Two-dimensional H at the focus of a parabola and in an electric field of 8: finding a lower bound with a short, complete proof

An electron moves in the xz plane at distance r from a nucleus of charge 1 fixed at the origin. An electric field of 8 is parallel to z. A hard wall confines it to r − z ≤ 0.2. E is the ground-state energy. In atomic units
  H = −∇²/2 + V, with V = 8z − 1/r.
A large variational calculation gives E ≈ 10.45413 (computed). The task is to prove a lower bound without a basis set.

The configurations are |z| ≤ r with r − z ≤ 0.2. The lowest state is unique and has no nodes, so it is a function of r and z. With Δ = ∇²,
  |∇r|² = 1, |∇z|² = 1, ∇r·∇z = z/r, Δr = 1/r, Δz = 0.

The local energy of φ = exp(−S) is
  W = Hφ/φ = V + ΔS/2 − |∇S|²/2.
For any state ψ of this form, integration by parts gives ⟨ψ|H − W|ψ⟩ = ∫|∇ψ − ψ∇φ/φ|²/2 ≥ 0, so E ≥ inf W (Barta's inequality). Here S must be finite inside the region. It may have cusps, but no kink across a line, which would add a delta function to W. To be checked by hand, the proof must be short, so allow at most 35 terms in the numerator of W minus a constant, as one fraction in r and z. Limits are for ε → 0⁺. Proved bounds are rounded outwards.

A beam search adds simple terms to S one at a time, within that limit, with constants sized from the variational calculation. At each step it keeps up to three forms of S, judged by their gap to the computed E and the length of the numerator, and in all it tries about 40. The steps below retrace the winning form, and show in hindsight that all but the last fall short of the final bound. Each new term is compared with others that are picked afterwards, from those that do clearly worse, or from the best few of those that are too long for the search.

Start with S = αr + βz + γ ln(0.2 − r + z), for which
  W = (α − 2)/(2r) + 8z − γ/(2r(0.2 − r + z)) − γ/(0.2 − r + z)² + γz/(r(0.2 − r + z)²) − (α − γ/(0.2 − r + z))²/2 − (β + γ/(0.2 − r + z))²/2 − z(α − γ/(0.2 − r + z))(β + γ/(0.2 − r + z))/r.
Here inf W is at best 7.98 (computed).

Some candidates for a term δf, with all the coefficients optimized (computed):
  f | terms in the numerator | best δ | inf W
  1/(3 + r + z) | 43 | 41 | 10.17
  ln(2 + r + z) | 24 | −11 | 10.17
  (r − z)² | 21 | 0.68 | 8.07
The winning form has f = ln(2 + r + z), for which Δf = 1/(r(2 + r + z)) − 2/(2 + r + z)² − 2z/(r(2 + r + z)²), so that S = αr + βz + γ ln(0.2 − r + z) + δ ln(2 + r + z).
The optimum has α ≈ 4.54, β ≈ 2.84, γ ≈ −1.00 and δ ≈ −11.2. To leave room to round the coefficients, aim for E ≥ 10.14. No short proof of that is found, nor of E ≥ 10.1, so settle for E ≥ 10. The best bound proved along the way is E ≥ 10.1, with S = 23r/5 + 14z/5 − ln(0.2 − r + z) − 56 ln(2 + r + z)/5, but its proof is not short enough to check by hand.

Round the coefficients to fractions one at a time, optimizing the rest again. Repeat with larger denominators, and keep the shortest proof found. With S = 9r/2 + 11z/4 − ln(0.2 − r + z) − 11 ln(2 + r + z),
  ∂S/∂r = 9/2 + 1/(0.2 − r + z) − 11/(2 + r + z) = (16 + 39r − z − 45r² + 45z²)/(2(1 − 5r + 5z)(2 + r + z))
  ∂S/∂z = 11/4 − 1/(0.2 − r + z) − 11/(2 + r + z) = −(62 − 101r + 119z + 55r² − 55z²)/(4(1 − 5r + 5z)(2 + r + z))
  ΔS = 9/(2r) + 1/(r(0.2 − r + z)) + 2/(0.2 − r + z)² − 2z/(r(0.2 − r + z)²) − 11/(r(2 + r + z)) + 22/(2 + r + z)² + 22z/(r(2 + r + z)²)
Multiply W − 10 by D = 32r(1 − 5r + 5z)²(2 + r + z)², which is positive, one part at a time:
  D(V − 10) = −128 − 128r − 1408z + 9568r² − 6720rz − 4512z² − 22400r³ + 57664r²z − 30976rz² − 3520z³ − 29600r⁴ + 50816r³z − 20288r²z² + 896rz³ − 800z⁴ − 8000r⁵ + 23040r⁴z − 12160r³z² − 23040r²z³ + 20160rz⁴ + 6400r⁵z − 12800r³z³ + 6400rz⁵
  DΔS/2 = 256 + 3024r − 1456z − 4488r² + 3504rz + 1592z² + 11280r³ − 11920r²z − 11280rz² + 11920z³ + 1800r⁴ − 3600r²z² + 1800z⁴
  D|∇S|²/2 = 4r(16 + 39r − z − 45r² + 45z²)² − 4z(16 + 39r − z − 45r² + 45z²)(62 − 101r + 119z + 55r² − 55z²) + r(62 − 101r + 119z + 55r² − 55z²)²
    = 4868r − 3968z − 7532r² + 11420rz − 7368z² + 17345r³ − 954r²z − 5863rz² − 7164z³ − 25150r⁴ − 13310r³z + 46790r²z² + 13310rz³ − 21640z⁴ + 11125r⁵ + 9900r⁴z − 22250r³z² − 19800r²z³ + 11125rz⁴ + 9900z⁵
  N = D(W − 10) = 128 − 1972r + 1104z + 12612r² − 14636rz + 4448z² − 28465r³ + 46698r²z − 36393rz² + 15564z³ − 2650r⁴ + 64126r³z − 70678r²z² − 12414rz³ + 22640z⁴ − 19125r⁵ + 13140r⁴z + 10090r³z² − 3240r²z³ + 9035rz⁴ − 9900z⁵ + 6400r⁵z − 12800r³z³ + 6400rz⁵
Put r = 1/10 + v − w/10 and z = −1/10 + v + w/10, with v ≥ 0 and 0 ≤ w ≤ 1. Then
  N = 96w + 192vw − 125.84w² + 96v²w − 1375.68vw² + 168.08w³ + 2170.16v²w² + 336.16vw³ − 10.24w⁴ − 2596v³w² + 168.08v²w³ − 20.48vw⁴ + 1024v⁴w² − 10.24v²w⁴
Rounding each coefficient down gives N ≥ 0.1Q, where
  Q = wQ₁
  Q₁ = 960 + 1920v − 1260w + 960v² − 13800vw + 1680w² + 21700v²w + 3360vw² − 103w³ − 26000v³w + 1680v²w² − 205vw³ + 10200v⁴w − 103v²w³
    Its terms come closest to cancelling near v = 0.37, w = 0.8, so try simple squares, including some that are small there, and choose among them by linear programming:
    = 1085w(1 − 4v + 3v²)² + (3 − 4w)²(306 + 630v + 276v² + 9w² + 7v²w²)/3 + 5(4 + 9w²)(w − 2v)² + (1 − w³)(31 + 25v + 93w + 47v² + 38v²w) + 11 + 5v + 10w + 5v² + w² + 40v³w + 7v²w² + 435v⁴w + 2v²w⁴/3
In the final forms, every term is a product of squares and of factors that are nonnegative in the allowed ranges, so W ≥ 10 everywhere, and E ≥ 10.